Antiferromagnetic spin-1 bosons on the sodalite net at filling 1

Each site of the infinite sodalite net (the corners and edges of space-filling truncated octahedra) holds any number of spin-1 bosons, with Cartesian components a, b, c, total number n and total spin S. A site has 4 neighbours.
H = −Σ_⟨ij⟩ K_ij + Σ u_i, with K_ij = a_i†a_j + b_i†b_j + c_i†c_j + h.c. and u = (5/2)n(n − 1) + ¼(S² − 2n).
Bound e, the lowest energy per site at mean density ⟨n⟩ = 1.

Bounds and percentage ranges are rounded outwards (lower ends down, upper ends up). Gaps and other percentages come from the printed numbers.

Anderson's bound writes H as a sum of overlapping cluster Hamiltonians h, each at least its lowest level. Single bonds need no chemical potential here. Each h conserves N = Σ n, so small N can be diagonalized (levels at or near the minimum are rounded down, to certified floors). For the tail of large N, h is bounded by a sum of one-site floors, since ±K_ij ≤ n_i + n_j, and S² ≥ 0 gives u ≥ −3n + (5/2)n².
A bond has h = −K₁₂ + ¼(u₁ + u₂). For N = 0…4 the lowest levels are 0, −1, −1.5616, −1.449, −0.841. For whole n the floor is 0.625n² − 1.75n ≥ n − 3 on each end, so h ≥ N − 6, which is at least −1 from N = 5 on. So e ≥ 2 × (−1.5616) ≥ −3.124.

Trial states bound e from above. The best Gutzwiller product of one-site states that was found has probabilities P(0), P(1), … ≈ 0.246, 0.533, 0.198, 0.022, 0.001, <0.001, … with a condensate amplitude of 0.94. From its unrounded amplitudes, on-site energy 1.327 and hopping −3.566 give e ≤ −2.239. Products of clusters of 2 sites, holding 1/4 of the bonds, give −2.254.

In the table, a cluster's bonds first have equal weights within a class, each with its share of its ends. Then each u, n and bond gets its own weight. The chemical potential is optimized for every entry. Sectors up to the listed N are certified one by one, on symmetric states, which hold the lowest level by Perron–Frobenius. Gaps from the reweighted bounds to −2.254 are relative to T = 3.57, the size of the hopping energy in the cluster product.
clusters | sites | N ≤ | states in the largest sector | e ≥ (equal) | e ≥ (reweighted) | gap | seconds
bonds | 2 | 11 | 2184 | −3.124 | −3.124 | 24% | 0.2
pairs of adjacent bonds | 3 | 8 | 6582 | −2.768 | −2.757 | 14% | 0.5
4-rings | 4 | 10 | 46992 | −2.662 | −2.662 | 11% | 4

At the optimum the 4-site cluster has N = 4, and P(n) ≈ 0.218, 0.576, 0.194, 0.012, <0.001, …, against 0.244, 0.536, 0.197, 0.022, 0.001, <0.001, … in the cluster product. Thus −2.662 ≤ e ≤ −2.254, and the Gutzwiller bound is too high by 0.42% to 12% of T.

With the hopping scaled by s, using reweighted pairs of adjacent bonds:
s | e ≥ | Gutzwiller e ≤
1/4 | −0.269 | −0.024
1/2 | −0.970 | −0.581
3/4 | −1.835 | −1.371
5/4 | −3.706 | −3.146
3/2 | −4.670 | −4.077
2 | −6.622 | −5.977
As e is concave in s, the true hopping energy at s = 1 is at least (−6.622 + 2.254)/1 = −4.368 and at most (−2.254 + 0.269)/0.75 < −2.646.